H in a magnetic field of 0.8 and in a tube of radius 5, m = −1: a lower bound from the local energy, built term by term

An electron moves at distance r from a charge 1 fixed at the origin, and at distance ρ from the z axis. A magnetic field of strength 0.8 is parallel to z. In the symmetric gauge, and with spin left out, it adds 0.8²/8 times the squared distance from the axis, and 0.8/2 times the angular momentum about it. A hard wall confines it to ρ ≤ 5. E is the lowest level with angular momentum −1 about the z axis. In atomic units
  H = −∇²/2 + V, with V = −1/r − 2/5 + 2ρ²/25.
A large variational calculation gives E ≈ −0.017571 (computed). The task is to prove a lower bound without a basis set.

The configurations are 0 ≤ ρ ≤ r with ρ ≤ 5. The lowest state is unique and has no nodes beyond those that its symmetry forces, so it is χ times a function of r and ρ, where χ = x − iy. As ∇²χ = 0, ∇²(χf) = χΔf, where Δf = ∇²f + 2∇χ·∇f/χ. Then
  |∇r|² = 1, |∇ρ|² = 1, ∇r·∇ρ = ρ/r, Δr = 4/r, Δρ = 3/ρ.

The local energy of φ = χ exp(−S) is
  W = Hφ/φ = V + ΔS/2 − |∇S|²/2.
For any state ψ of this form, integration by parts gives ⟨ψ|H − W|ψ⟩ = ∫|∇ψ − ψ∇φ/φ|²/2 ≥ 0, so E ≥ inf W (Barta's inequality). Here S must be finite inside the region. It may have cusps, but no kink across a surface, which would add a delta function to W. W is concave in the coefficients of S, so optimizing them is a convex problem with one constraint for each configuration, and only a few constraints are active. Adding a multiple of f to S changes W at the rate Δf/2 − ∇S·∇f. It can raise the best bound by at most its coefficient times the sum of these rates, weighted by the active constraints' Lagrange multipliers. Limits are for ε → 0⁺. Where W diverges, the constraint is that its leading coefficient is not negative, and the rates are those of that coefficient. The rates use the printed coefficients. Multipliers and optimized values are only computed. The multipliers add up to 1, apart from those where W diverges, and negligible ones are left out. “Proved” means that W ≥ the bound, with its denominators cleared, was verified rigorously for all configurations by Bernstein subdivision. Proved bounds are rounded down, and the gaps and their percentages come from the bounds and E as printed.

Start with S = αr + β ln(25 − ρ²), for which
  W = (2α − 1)/r − α²/2 − 2/5 + 2ρ²/25 − 4β/(25 − ρ²) + 2αβρ²/(r(25 − ρ²)) − 2(β² + β)ρ²/(25 − ρ²)².
With β = −0.99 and α = 0.5, E ≥ −0.38 is proved, which leaves a gap of 0.36 to the computed E.
At the optimum, the active constraints are:
  (1) r = 1/ε, ρ = 0 (far away, along the axis): W → −α²/2 − 4β/25 − 2/5, multiplier 0.9197
  (2) r = 0.3, ρ = 0.3 (perpendicular to the axis): multiplier 0.08
  (3) r = 5, ρ = 4.97 (at 84° to the axis): multiplier 0.0003
Constraint (2) lies on r = ρ, where
  W = (2α − 1)/ρ − 2/5 + 2ρ²/25 − 4β/(25 − ρ²) − 2βρ²/(25 − ρ²)² − (α − 2βρ/(25 − ρ²))²/2.

Each new term comes from a scan of simple ones, with constants sized from the variational wave function. Every candidate in turn is added, with all the coefficients roughly optimized, and one is picked by how much of the gap it closes, with a penalty for a long Δf. The other candidates shown are sampled afterwards, favouring those that gain, but leaving out any that beat it or nearly tie. Pairs of the candidates shown are tried too, though some may be skipped. A pair is kept only if it looks clearly better than those tried that include the term picked and have no tiny coefficient. The search also tries dropping a term that it added earlier, or changing any constant in it. These tries are reported only when they are adopted.

Round 1. About 70 candidates are tried for a term γf, including these:
  f = rρ²/(1 + r), Δf = 8r/(1 + r) + 8ρ²/(r(1 + r)) − 10ρ²/(1 + r)² + 2rρ²/(1 + r)³.
  f = ρ²/(2 + r²), Δf = 8/(2 + r²) − 18ρ²/(2 + r²)² + 8r²ρ²/(2 + r²)³.
  f = ρ²/(10 + ρ²), Δf = 800/(10 + ρ²)³.
  f = ρ⁴/(5 + r)³, Δf = 24ρ²/(5 + r)³ − 36ρ⁴/(r(5 + r)⁴) + 12ρ⁴/(5 + r)⁵.
  f = ln(5 + ρ), Δf = 3/(ρ(5 + ρ)) − 1/(5 + ρ)². It makes εW → 3γ/10 at r = 1 + ε, ρ = ε, so γ ≥ 0.
With all the coefficients optimized again:
  f | rates at (1), (2), (3) | weighted sum | best γ | bound
  rρ²/(1 + r) | 4, 1.5, −300 | 3.7 | 0.15 | −0.05
  ρ²/(2 + r²) | 0, 1.6, −1.1 | 0.13 | no gain (meaning under about 1% of what is left to gain)
  ρ²/(10 + ρ²) | 0.4, 0.36, −2.7 | 0.40 | 0.92 | −0.12
  ρ⁴/(5 + r)³ | 0, 0.0063, −10 | −0.0025 | no gain
  ln(5 + ρ) | +∞, 0.83, −3.3 | +∞ | 1.3 | −0.14
Keep rρ²/(1 + r), so that S = αr + β ln(25 − ρ²) + γrρ²/(1 + r).
With γ = 0.15, β = −0.19 and α = 0.613, E ≥ −0.048 is proved, which leaves a gap of 0.030.
At the optimum, the active constraints are:
  (1) r = 2.58, ρ = 2.58 (perpendicular to the axis): multiplier 0.5
  (2) r = 1.64, ρ = 0 (along the axis): W = −α²/2 + 50α/41 − 4β/25 + 82γ/33 − 207/205, multiplier 0.48
  (3) r = 4.4, ρ = 4.4 (perpendicular to the axis): multiplier 0.02
Constraint (2) lies on ρ = 0, where
  W = (2α − 1)/r − α²/2 − 4β/25 − 2/5 + 4γr/(1 + r).

Round 2. About 60 candidates are tried for a term δf, including these:
  f = ρ⁴/r³, Δf = 24ρ²/r³ − 24ρ⁴/r⁵.
  f = ρ⁴/(1 + r), Δf = 24ρ²/(1 + r) − 12ρ⁴/(r(1 + r)²) + 2ρ⁴/(1 + r)³.
  f = ρ⁴/(1 + r)², Δf = 24ρ²/(1 + r)² − 24ρ⁴/(r(1 + r)³) + 6ρ⁴/(1 + r)⁴.
  f = ρ³/(5 + r)², Δf = 15ρ/(5 + r)² − 20ρ³/(r(5 + r)³) + 6ρ³/(5 + r)⁴.
  f = ln(2 + ρ), Δf = 3/(ρ(2 + ρ)) − 1/(2 + ρ)². It makes εW → 3δ/4 at r = 1 + ε, ρ = ε, so δ ≥ 0.
  f = ρ²/(0.5 + ρ), Δf = 8/(0.5 + ρ) − 7ρ/(0.5 + ρ)² + 2ρ²/(0.5 + ρ)³.
One more from the sample is left out, because its weighted sum of rates is unreliable.
With all the coefficients optimized again:
  f | rates at (1), (2), (3) | weighted sum | best δ | bound
  ρ⁴/r³ | −1.3, 0, −2.1 | −0.69 | −0.0086 | −0.0424
  ρ⁴/(1 + r) | −5.2, 0, −77 | −4.1 | −0.0031 | −0.0414
  ρ⁴/(1 + r)² | −1.9, 0, −12 | −1.2 | −0.019 | −0.0358
  ρ³/(5 + r)² | −0.15, 0, −0.77 | −0.090 | −0.49 | −0.0333
  ln(2 + ρ) | −0.18, +∞, −0.28 | +∞ | 0.040 | −0.0395
  ρ²/(0.5 + ρ) | −0.69, 8, −1.7 | 3.5 | 0.015 | −0.0399
Keep ρ³/(5 + r)², so that S = αr + β ln(25 − ρ²) + γrρ²/(1 + r) + δρ³/(5 + r)².
With δ = −0.5, γ = 0.198, β = −0.05 and α = 0.577, E ≥ −0.0336 is proved, which leaves a gap of 0.016.
At the optimum, the active constraints are:
  (1) r = 2.26, ρ = 1.92 (at 58° to the axis): multiplier 0.75
  (2) r = 1.04, ρ = 0.47 (at 27° to the axis): multiplier 0.15
  (3) r = 2.8, ρ = 2.8 (perpendicular to the axis): multiplier 0.08
  (4) r = 4.4, ρ = 4.4 (perpendicular to the axis): multiplier 0.02

Round 3. About 60 candidates are tried for a term ηf, including these:
  f = r²/(5 + r), Δf = 10/(5 + r) − 8r/(5 + r)² + 2r²/(5 + r)³.
  f = ρ²/(r(1 + r)), Δf = 8/(r(1 + r)) − 6ρ²/(r³(1 + r)) − 6ρ²/(r²(1 + r)²) + 2ρ²/(r(1 + r)³).
  f = ρ²/(2 + r²).
  f = r²/(2 + r), Δf = 10/(2 + r) − 8r/(2 + r)² + 2r²/(2 + r)³.
With all the coefficients optimized again:
  f | rates at (1), (2), (3), (4) | weighted sum | best η | bound
  r²/(5 + r) | −0.011, 0.52, −0.33, −1.1 | 0.021 | 0.15 | −0.0316
  ρ²/(r(1 + r)) | −0.040, 1.4, −0.16, −0.10 | 0.17 | 0.028 | −0.0308
  ρ²/(2 + r²) | −0.082, 1.0, −0.22, −0.12 | 0.069 | 0.016 | −0.0327
  r²/(2 + r) | −0.062, 0.88, −0.51, −1.4 | 0.017 | 0.093 | −0.0325
Keep ρ²/(r(1 + r)), so that S = αr + β ln(25 − ρ²) + γrρ²/(1 + r) + δρ³/(5 + r)² + ηρ²/(r(1 + r)).
With η = 0.03, δ = −0.6, γ = 0.213, β = 0 and α = 0.545, E ≥ −0.031 is proved, which leaves a gap of 0.013.
At the optimum, the active constraints are:
  (1) r = 2.14, ρ = 1.91 (at 63° to the axis): multiplier 0.64
  (2) r = 1.32, ρ = 1.02 (at 51° to the axis): multiplier 0.23
  (3) r = 3, ρ = 3 (perpendicular to the axis): multiplier 0.11
  (4) r = 4.58, ρ = 4.58 (perpendicular to the axis): multiplier 0.02

Round 4. About 60 candidates are tried for a term ζf, including these:
  f = ρ²/(r(5 + r)), Δf = 8/(r(5 + r)) − 6ρ²/(r³(5 + r)) − 6ρ²/(r²(5 + r)²) + 2ρ²/(r(5 + r)³).
  f = ln(5 + r), Δf = 4/(r(5 + r)) − 1/(5 + r)².
  f = r², Δf = 10. It makes ε²W → −2ζ² at r = 1/ε, ρ = 0, so ζ = 0.
  f = ρ³/(2 + r)², Δf = 15ρ/(2 + r)² − 20ρ³/(r(2 + r)³) + 6ρ³/(2 + r)⁴.
  f = ρ, Δf = 3/ρ. It makes εW → 3ζ/2 at r = 1 + ε, ρ = ε, so ζ ≥ 0.
  f = ρ³/r², Δf = 15ρ/r² − 14ρ³/r⁴.
With all the coefficients optimized again:
  f | rates at (1), (2), (3), (4) | weighted sum | best ζ | bound
  ρ²/(r(5 + r)) | −0.0397, 0.145, −0.111, −0.114 | −0.0065 | −0.58 | −0.0294
  ln(5 + r) | −0.0231, 0.109, −0.104, −0.170 | −0.0046 | −1.4 | −0.0257
  ρ³/(2 + r)² | 0.00615, 0.355, −0.621, −1.36 | −0.0099 | no gain
  ρ | −0.22, 0.80, −0.94, −1.7 | −0.094 | no gain
  ρ³/r² | −0.145, 1.44, −1.27, −1.90 | 0.061 | 0.0056 | −0.0306
Keep ln(5 + r), so that S = αr + β ln(25 − ρ²) + γrρ²/(1 + r) + δρ³/(5 + r)² + ηρ²/(r(1 + r)) + ζ ln(5 + r).
With ζ = −1.4, η = 0.023, δ = −0.3, γ = 0.17, β = −0.114 and α = 0.799, E ≥ −0.0261 is proved, which leaves a gap of 0.0085.
At the optimum, the active constraints are:
  (1) r = 2.19, ρ = 1.82 (at 56° to the axis): multiplier 0.702
  (2) r = 2.53, ρ = 2.53 (perpendicular to the axis): multiplier 0.2
  (3) r = 1, ρ = 0.57 (at 35° to the axis): multiplier 0.04
  (4) r = 0.4, ρ = 0.4 (perpendicular to the axis): multiplier 0.03
  (5) r = 4.4, ρ = 4.4 (perpendicular to the axis): multiplier 0.02
  (6) r = 1/ε, ρ = 0 (far away, along the axis): W → −α²/2 − 4β/25 + 4γ − 2/5, multiplier 0.008

Round 5. About 55 candidates are tried for a term κf, including these:
  f = ρ⁴/(5 + r)³.
  f = rρ²/(5 + r²), Δf = 8r/(5 + r²) + 8ρ²/(r(5 + r²)) − 22rρ²/(5 + r²)² + 8r³ρ²/(5 + r²)³.
  f = ln(5 + ρ²), Δf = 8/(5 + ρ²) − 4ρ²/(5 + ρ²)².
  f = ρ²/(20 + r²), Δf = 8/(20 + r²) − 18ρ²/(20 + r²)² + 8r²ρ²/(20 + r²)³.
  f = ρ²/(5 + ρ²), Δf = 200/(5 + ρ²)³.
  f = rρ²/(5 + r), Δf = 8r/(5 + r) + 8ρ²/(r(5 + r)) − 10ρ²/(5 + r)² + 2rρ²/(5 + r)³.
  f = r³, Δf = 18r. It makes ε⁴W → −9κ²/2 at r = 1/ε, ρ = 0, so κ = 0.
With all the coefficients optimized again:
  f | rates at (1), (2), (3), (4), (5), (6) | weighted sum | best κ | bound
  ρ⁴/(5 + r)³ | 0.0274, −0.0448, 0.0153, 0.00995, −0.425, 0 | 0.0027 | 0.20 | −0.0254
  rρ²/(5 + r²) | 0.050, −0.65, 0.68, 0.54, −1.9, 0 | −0.090 | −0.053 | −0.0232
  ln(5 + ρ²) | −0.030, −0.31, 0.64, 0.67, −0.63, 0.8 | −0.044 | −0.059 | −0.0247
  ρ²/(20 + r²) | 0.0013, −0.11, 0.16, 0.17, −0.22, 0 | −0.014 | −0.28 | −0.0241
  ρ²/(5 + ρ²) | −0.075, −0.18, 0.57, 0.64, −0.14, 0.8 | −0.043 | −0.080 | −0.0241
  rρ²/(5 + r) | 0.39, −0.72, 0.73, 0.51, −7.8, 4 | 0.050 | 0.056 | −0.0235
Keep rρ²/(5 + r²), so that S = αr + β ln(25 − ρ²) + γrρ²/(1 + r) + δρ³/(5 + r)² + ηρ²/(r(1 + r)) + ζ ln(5 + r) + κrρ²/(5 + r²).
With κ = −0.05, ζ = −1.6, η = 0.05, δ = −0.26, γ = 0.183, β = −0.005 and α = 0.8415, E ≥ −0.0235 is proved, which leaves a gap of 0.0059.

In all, S = 0.8415r − 0.005 ln(25 − ρ²) + 0.183rρ²/(1 + r) − 0.26ρ³/(5 + r)² + 0.05ρ²/(r(1 + r)) − 1.6 ln(5 + r) − 0.05rρ²/(5 + r²)
gives E ≥ −0.0235. The gap is 1.6% of the first one. Optimized, all the terms give −0.0232, and leaving out one that was added earlier would give:
  without rρ²/(1 + r): −0.24
  without ρ³/(5 + r)²: −0.0280
  without ρ²/(r(1 + r)): −0.0310
  without ln(5 + r): −0.0307